3-state Potts model on the triangular lattice, with J₁, J₃, J₄ and J₅

The infinite triangular lattice consists of the integer points (x, y), with metric R² = x² + xy + y². Each site has one of 3 colours s, and H = Σ J δ(sᵢ, sⱼ), counting each pair once, with couplings labelled by symmetry class.

class | R² | example | pairs per site
1 | 1 | (0,0) to (1,0) | 3
3 | 4 | (0,0) to (2,0) | 3
4 | 7 | (0,0) to (2,1) | 6
5 | 9 | (0,0) to (3,0) | 3

Bound the ground-state energy per site, E₀, for (J₁, J₃, J₄, J₅) = (−4, 2, 1, −1), (−4, 1, 1, −1), (5, −4, −5, 3), (3, −1, 1, 1) and (12, 1, −1, 1).

With spatial averages P = ⟨δ(sᵢ, sⱼ)⟩, the energy per site is E = 3J₁P₁ + 3J₃P₃ + 6J₄P₄ + 3J₅P₅. An inequality that holds in every state of a small cluster can be averaged over all the cluster's symmetry images. That makes it a linear constraint on these moments in any configuration, periodic or not. Below, a, b, c, … are the values on a cluster's sites, in order, and brackets give the classes of their pairs. Each step adds a constraint that the last optimum violates, and minimizes E again. The steps were picked from a wider search, with the final certificate known.

For (−4, 2, 1, −1), E = −12P₁ + 6P₃ + 6P₄ − 3P₅. Term by term, E ≥ −15 at the moments (P₁, P₃, P₄, P₅) = (1, 0, 0, 1).
On the straight row a (0,0), b (1,0), c (2,0) [ab, bc in class 1; ac in 3], weights 1, −1, 1 give ⟨Σ N²⟩ = 3 − 4P₁ + 2P₃ ≥ 1, or L₁ = 1 − 2P₁ + P₃ ≥ 0. Here N is the total weight of the sites of one colour, and 3 integers with a given sum have the least Σ N² when as equal as possible. It was −1 at the last optimum; now linear programming gives E ≥ −9 at (1, 1, 0, 1).
On the triangle a (0,0), b (3,0), c (0,1) [ac in 1; bc in 4; ab in 5], weights −1, 1, 1 give ⟨Σ N²⟩ = 3 − 2P₁ + 2P₄ − 2P₅ ≥ 1, or L₂ = 1 − P₁ + P₄ − P₅ ≥ 0. It was −1; now E ≥ −15/2 at (1/2, 0, 0, 1/2).
On a (1,−1), b (0,0), c (1,0), d (2,0), e (0,2) [ab, ac, bc, cd in 1; ad, ce in a further class 2, with R² = 3; bd, be, de in 3; ae in 4], weights 1, 1, −1, 2, 2 give ⟨Σ N²⟩ = 11 − 6P₁ + 16P₃ + 4P₄ ≥ 4+4+1, or L₃ = 1 − 3P₁ + 8P₃ + 2P₄ ≥ 0. It was −1/2; now E ≥ −96/13 at (7/13, 1/13, 0, 6/13).
On a (0,0), b (2,0), c (−1,1), d (2,1), e (0,3) [ac, bd in 1; ab, de in 3; ad, bc, be, ce in 4; ae, cd in 5], weights −1, 1, 1, −1, 1 give ⟨Σ N²⟩ = 5 − 4P₁ − 4P₃ + 8P₄ − 4P₅ ≥ 1, or L₄ = 1 − P₁ − P₃ + 2P₄ − P₅ ≥ 0. It was −1/13; now E ≥ −123/17 at (9/17, 1/17, 1/17, 9/17).
On the rhombus a (0,0), b (2,0), c (0,2), d (2,2) [ab, ac, bc, bd, cd in 3; ad in a further class 6, with R² = 12], unit weights give ⟨Σ N²⟩ = 4 + 10P₃ + 2P₆ ≥ 4+1+1, or −1 + 5P₃ + P₆ ≥ 0. On a (−1,0), b (0,0), c (2,0), d (1,1), e (1,2) [ab, cd, de in 1; bd, ce in 2; bc in 3; ad, be in 4; ac in 5; ae in 6], weights −1, 1, 1, −1, 1 give ⟨Σ N²⟩ = 5 − 6P₁ + 2P₃ + 4P₄ − 2P₅ − 2P₆ ≥ 1, or 2 − 3P₁ + P₃ + 2P₄ − P₅ − P₆ ≥ 0. Adding these two cancels P₆ and leaves L₅ = 1 − 3P₁ + 6P₃ + 2P₄ − P₅ ≥ 0. It was −11/17; now E ≥ −27/4 at (7/12, 1/6, 0, 1/4).
On a (1,−1), b (0,0), c (3,0), d (0,1) [ab, bd in 1; ad in 2; ac, cd in 4; bc in 5], weights 1, −1, 1, 1 give ⟨Σ N²⟩ = 4 − 4P₁ + 4P₄ − 2P₅ + 2P₂ ≥ 1+1, or 1 − 2P₁ + 2P₄ − P₅ + P₂ ≥ 0. On a (1,−1), b (0,0), c (2,0), d (3,0), e (0,1) [ab, be, cd in 1; ac, ae, ce in 2; bc in 3; ad, de in 4; bd in 5], weights 1, −1, −1, 1, 1 give ⟨Σ N²⟩ = 5 − 6P₁ + 2P₃ + 4P₄ − 2P₅ − 2P₂ ≥ 1, or 2 − 3P₁ + P₃ + 2P₄ − P₅ − P₂ ≥ 0. Adding these two cancels P₂ and leaves L₆ = 3 − 5P₁ + P₃ + 4P₄ − 2P₅ ≥ 0. It was −1/4; now E ≥ −45/7 at (4/7, 1/7, 0, 1/7).
The certificate is E + 45/7 = (15/7)L₁ + (3/7)L₅ + (9/7)L₆, in which no term is negative. From above, a search of periodic cells suggests colour 1 where 4x − y ≡ 0, 1, 2, 5, 6, 17, 18 mod 21; colour 2 for 3, 4, 7, 8, 9, 12, 13; otherwise colour 3 (21-site √21×√21 cell). Per cell 36 of 63, 9 of 63, 9 of 126 and 18 of 63 pairs are alike, and the moments are (4/7, 1/7, 1/14, 2/7), so E₀ = −45/7.
Relative to the ordering energy (a uniformly random configuration’s energy minus this one’s), −1 + 45/7 = 38/7, the gap went 158%, 47%, 20%, 18%, 15%, 5.9%, 0, and dropping one constraint reopens it to 32% (L₁), 5.9% (L₅) or 5.9% (L₆). The simpler choice of colour 1 where y ≡ 0, 1 mod 6; colour 2 for 4, 5; otherwise colour 3 (6-site cell) has moments (2/3, 1/3, 1/6, 1/3), so the certificate's nonzero term is L₅ = 1, and it lies (3/7)·1 = 3/7 above the lower bound.

For (−4, 1, 1, −1), E = −12P₁ + 3P₃ + 6P₄ − 3P₅. With L₁ to L₆, E ≥ −7 at (2/3, 1/3, 0, 0).
The certificate is E + 7 = 3L₁ + L₄ + L₆. Take colour 1 where y ≡ 0, 1 mod 6; colour 2 for 4, 5; otherwise colour 3 (6-site cell). Per cell 12 of 18, 6 of 18, 6 of 36 and 6 of 18 pairs are alike, and the moments are (2/3, 1/3, 1/6, 1/3), so E₀ = −7.
Relative to the ordering energy, −2 + 7 = 5, dropping one constraint reopens the gap to 35% (L₁), 10% (L₄) or 5.0% (L₆). The simpler choice of colour 1 everywhere has moments (1, 1, 1, 1), so the certificate's nonzero term is L₆ = 1, and it lies 1 above the lower bound.

For (5, −4, −5, 3), E = 15P₁ − 12P₃ − 30P₄ + 9P₅. With L₁ to L₆, E ≥ −42 at (0, 1, 1, 0).
On (0,0), (2,1), (1,2) [bc in 1; ab, ac in 4], weights −1, 1, 1 give ⟨Σ N²⟩ = 3 + 2P₁ − 4P₄ ≥ 1, or L₇ = 1 + P₁ − 2P₄ ≥ 0. It was −1; now E ≥ −27 at (0, 1, 1/2, 0).
On (0,0), (3,0), (0,2) [ac in 3; bc in 4; ab in 5], weights 1, 1, −1 give ⟨Σ N²⟩ = 3 − 2P₃ − 2P₄ + 2P₅ ≥ 1, or L₈ = 1 − P₃ − P₄ + P₅ ≥ 0. It was −1/2; now E ≥ −45/2 at (0, 1, 1/2, 1/2).
On (0,0), (0,1), (2,1) [ab in 1; bc in 3; ac in 4], weights 1, 1, −1 give ⟨Σ N²⟩ = 3 + 2P₁ − 2P₃ − 2P₄ ≥ 1, or L₉ = 1 + P₁ − P₃ − P₄ ≥ 0. It was −1/2; now E ≥ −21 at (0, 1/2, 1/2, 0).
On a (3,−2), b (0,−1), c (0,0), d (3,0), e (0,1), f (−3,2), g (0,2), with [ab] for δ(a, b), add these lines, whose means follow the arrows:
  −([ad] + [be] + [cg]) → −3P₃
  −([ab] + [ac] + [cf] + [de] + [dg] + [ef]) → −6P₄
  [ae] + [bf] + [bg] + [cd] + [fg] → 5P₅
Over 3⁷ states the least sum is −4, so L₁₀ = 4 − 3P₃ − 6P₄ + 5P₅ ≥ 0. It was −1/2; now E ≥ −201/10 at (0, 1/2, 1/2, 1/10).
On a (0,0), b (1,0), c (3,0), d (0,1) [ab, ad, bd in 1; bc in 3; cd in 4; ac in 5], weights 1, 1, −1, 1 give ⟨Σ N²⟩ = 4 + 6P₁ − 2P₃ − 2P₄ − 2P₅ ≥ 1+1, or L₁₁ = 1 + 3P₁ − P₃ − P₄ − P₅ ≥ 0. It was −1/10; now E ≥ −219/11 at (1/11, 6/11, 6/11, 2/11).
On a (0,−1), b (2,−1), c (−1,0), d (0,0), e (1,0), f (2,0), g (−1,1), k (1,1), add:
  2([ac] + [bf] + [cg] + [fk]) + [ad] + [be] + [cd] + [dg] + [ef] + [ek] → 14P₁
  −([ce] + [df]) − 2([ab] + [gk]) → −6P₃
  −2([af] + [ak] + [bc] + [bg] + [ck] + [fg]) → −12P₄
  −2[cf] → −2P₅
  2([ag] + [bk]) − ([ae] + [bd] + [dk] + [eg]) → 0, in class 2
Over 3⁸ states the least sum is −6, so L₁₂ = 3 + 7P₁ − 3P₃ − 6P₄ − P₅ ≥ 0. It was −16/11; now E ≥ −18 at (1, 1, 1, 1).
The certificate is E + 18 = (13/6)L₇ + (13/6)L₁₀ + (11/6)L₁₂ + (5/3)(1 − P₄). Take colour 1 everywhere. Per cell 3 of 3, 3 of 3, 6 of 6 and 3 of 3 pairs are alike, which matches the optimum, so E₀ = −18.
Relative to the ordering energy, −6 + 18 = 12, the gap went 200%, 75%, 38%, 25%, 18%, 16%, 0, and dropping one constraint reopens it to 9.3% (L₇), 11% (L₁₀) or 16% (L₁₂). For general couplings the multipliers are (18J₁ + 35J₃ + 21J₅)/6 on L₇, (3J₅ − J₃)/6 on L₁₀, (−5J₃ − 3J₅)/6 on L₁₂ and (−18J₁ − 17J₃ − 18J₄ − 21J₅)/3 on (1 − P₄). Varying J₃ alone, the proof holds for −153/35 ≤ J₃ ≤ −63/17.

For (3, −1, 1, 1), E = 9P₁ − 3P₃ + 6P₄ + 3P₅. With L₁ to L₁₂, E ≥ −3 at (0, 1, 0, 0).
On the parallelogram a (0,−1), b (−1,0), c (2,0), d (1,1) [ab, cd in 1; ac, ad, bd in 4; bc in 5], unit weights give ⟨Σ N²⟩ = 4 + 4P₁ + 6P₄ + 2P₅ ≥ 4+1+1, or L₁₃ = −1 + 2P₁ + 3P₄ + P₅ ≥ 0. It was −1; now E ≥ 0 at (1/6, 1, 1/6, 1/6).
The certificate is E = (3/7)L₈ + (3/7)L₁₂ + 3L₁₃ + (9/7)(1 − P₃). Take colour 1 at (0,0); colour 2 at (1,0); otherwise colour 3, with periods (2,0), (0,2) (4-site 2×2 cell). Per cell 2 of 12, 12 of 12, 4 of 24 and 2 of 12 pairs are alike, which matches the optimum, so E₀ = 0.
Relative to the ordering energy, 5, the gap went 60%, 0, and dropping one constraint reopens it to 60% (L₁₃). Dropping just L₈ or L₁₂ costs nothing. As P₅ = 1/6 + (11/14)L₈ − (1/21)L₁₂ + (1/6)L₁₃ − (9/14)(1 − P₃), any configuration within ε of E₀ has 1/6 − (1/2)ε ≤ P₅ ≤ 1/6 + (11/6)ε.

For (12, 1, −1, 1), E = 36P₁ + 3P₃ − 6P₄ + 3P₅. With L₁ to L₁₃, E ≥ −3 at (0, 0, 1/2, 0).
On the straight row a (−1,0), b (0,0), c (1,0), d (2,0) [ab, bc, cd in 1; ac, bd in 3; ad in 5], unit weights give ⟨Σ N²⟩ = 4 + 6P₁ + 4P₃ + 2P₅ ≥ 4+1+1, or L₁₄ = −1 + 3P₁ + 2P₃ + P₅ ≥ 0. It was −1; now E ≥ 1/5 at (0, 2/5, 4/15, 1/5).
On a (0,0), b (1,0), c (2,0), d (3,0), e (0,1), f (1,1), g (2,1), k (0,2), l (1,2), add:
  5([ef] + [fg] + [fk] + [fl]) + 4([ek] + [gl]) + 2([bf] + [cf]) + [bc] + [be] + [cg] + [kl] → 36P₁
  [bl] + [ck] + [eg] → 3P₃
  −3([ag] + [al] + [de] + [dk]) → −12P₄
  [bg] + [bk] + [ce] + [cl] + [el] + [gk] − 3([af] + [df]) → 0, in class 2
Over 3⁹ states the least sum is 0, so L₁₅ = 12P₁ + P₃ − 4P₄ ≥ 0. It was −2/3; now E ≥ 138/79 at (5/79, 32/79, 23/79, 0).
On a (1,−1), b (2,−1), c (0,0), d (1,0), e (2,0), f (0,1), g (1,1), k (2,1), l (0,2), m (1,2), add:
  2([ad] + [dg] + [gm]) + [ab] + [ac] + [bd] + [be] + [cd] + [cf] + [de] + [df] + [eg] + [ek] + [fg] + [fl] + [gk] + [gl] + [km] + [lm] → 22P₁
  −([ak] + [al] + [bl] + [bm] + [ck] + [cm]) → −6P₄
Over 3¹⁰ states the least sum is 0, so L₁₆ = 11P₁ − 3P₄ ≥ 0. It was −14/79; now E ≥ 29/13 at (1/13, 5/13, 11/39, 0).
On a (0,−1), b (1,−1), c (2,−1), d (−1,0), e (0,0), f (1,0), g (2,0), k (−1,1), l (0,1), m (1,1), o (−1,2), p (0,2), add:
  2([ae] + [cf] + [de] + [fg] + [lo] + [lp]) + [ab] + [ad] + [bc] + [be] + [bf] + [cg] + [dk] + [ef] + [ek] + [el] + [fl] + [fm] + [gm] + [kl] + [ko] + [lm] + [mp] + [op] → 30P₁
  [al] + [cl] + [df] + [eg] + [ep] + [fo] → 6P₃
  2([ap] + [co] + [dg]) → 6P₅
Over 3¹² states the least sum is 6, so L₁₇ = −1 + 5P₁ + P₃ + P₅ ≥ 0. It was −3/13; now E ≥ 66/23 at (3/23, 8/23, 11/23, 0).
On the sites of L₁₇, add:
  10([ef] + [el] + [fl]) + 8([ae] + [be] + [bf] + [cf] + [de] + [ek] + [fg] + [fm] + [kl] + [lm] + [lo] + [lp]) + 5([ab] + [bc] + [dk] + [gm] + [ko] + [mp]) + 3([ad] + [cg] + [op]) → 165P₁
  [al] + [cl] + [df] + [eg] + [ep] + [fo] − ([bk] + [bm] + [km]) − 3([ac] + [do] + [gp]) → −6P₃
  −2([am] + [bo] + [bp] + [ck] + [dm] + [gk]) − 3([ag] + [ao] + [cd] + [cp] + [dp] + [go]) → −30P₄
  3([ap] + [co] + [dg]) → 9P₅
Over 3¹² states the least sum is 6, so L₁₈ = −2 + 55P₁ − 2P₃ − 10P₄ + 3P₅ ≥ 0. It was −7/23; now E ≥ 29/10 at (1/10, 4/15, 11/30, 7/30).
The certificate is E − 29/10 = (1/2)L₁₅ + L₁₆ + (27/10)L₁₇ + (1/10)L₁₈. Take colour 1 where x − y ≡ 0 mod 3; colour 2 for 1; otherwise colour 3 (3-site √3×√3 cell). Per cell 0 of 9, 0 of 9, 0 of 18 and 9 of 9 pairs are alike, and the moments are (0, 0, 0, 1), so 29/10 ≤ E₀ ≤ 3. The gap, (1/10)·1 = 1/10, comes from L₁₈ = 1. The search did not close it.
Relative to the ordering energy, 12 − 3 = 9, the gap went 67%, 31%, 14%, 8.5%, 1.4%, 1.1%, and dropping one constraint widens it to 1.6% (L₁₅), 2.1% (L₁₆), 3.6% (L₁₇) or 1.4% (L₁₈). The simpler choice of colour 1 everywhere has moments (1, 1, 1, 1), so the certificate's nonzero terms are L₁₅ = 9, L₁₆ = 8, L₁₇ = 6 and L₁₈ = 44, and it lies (1/2)·9 + 8 + (27/10)·6 + (1/10)·44 = 331/10 above the lower bound.

The searches whose results were kept took 2 s.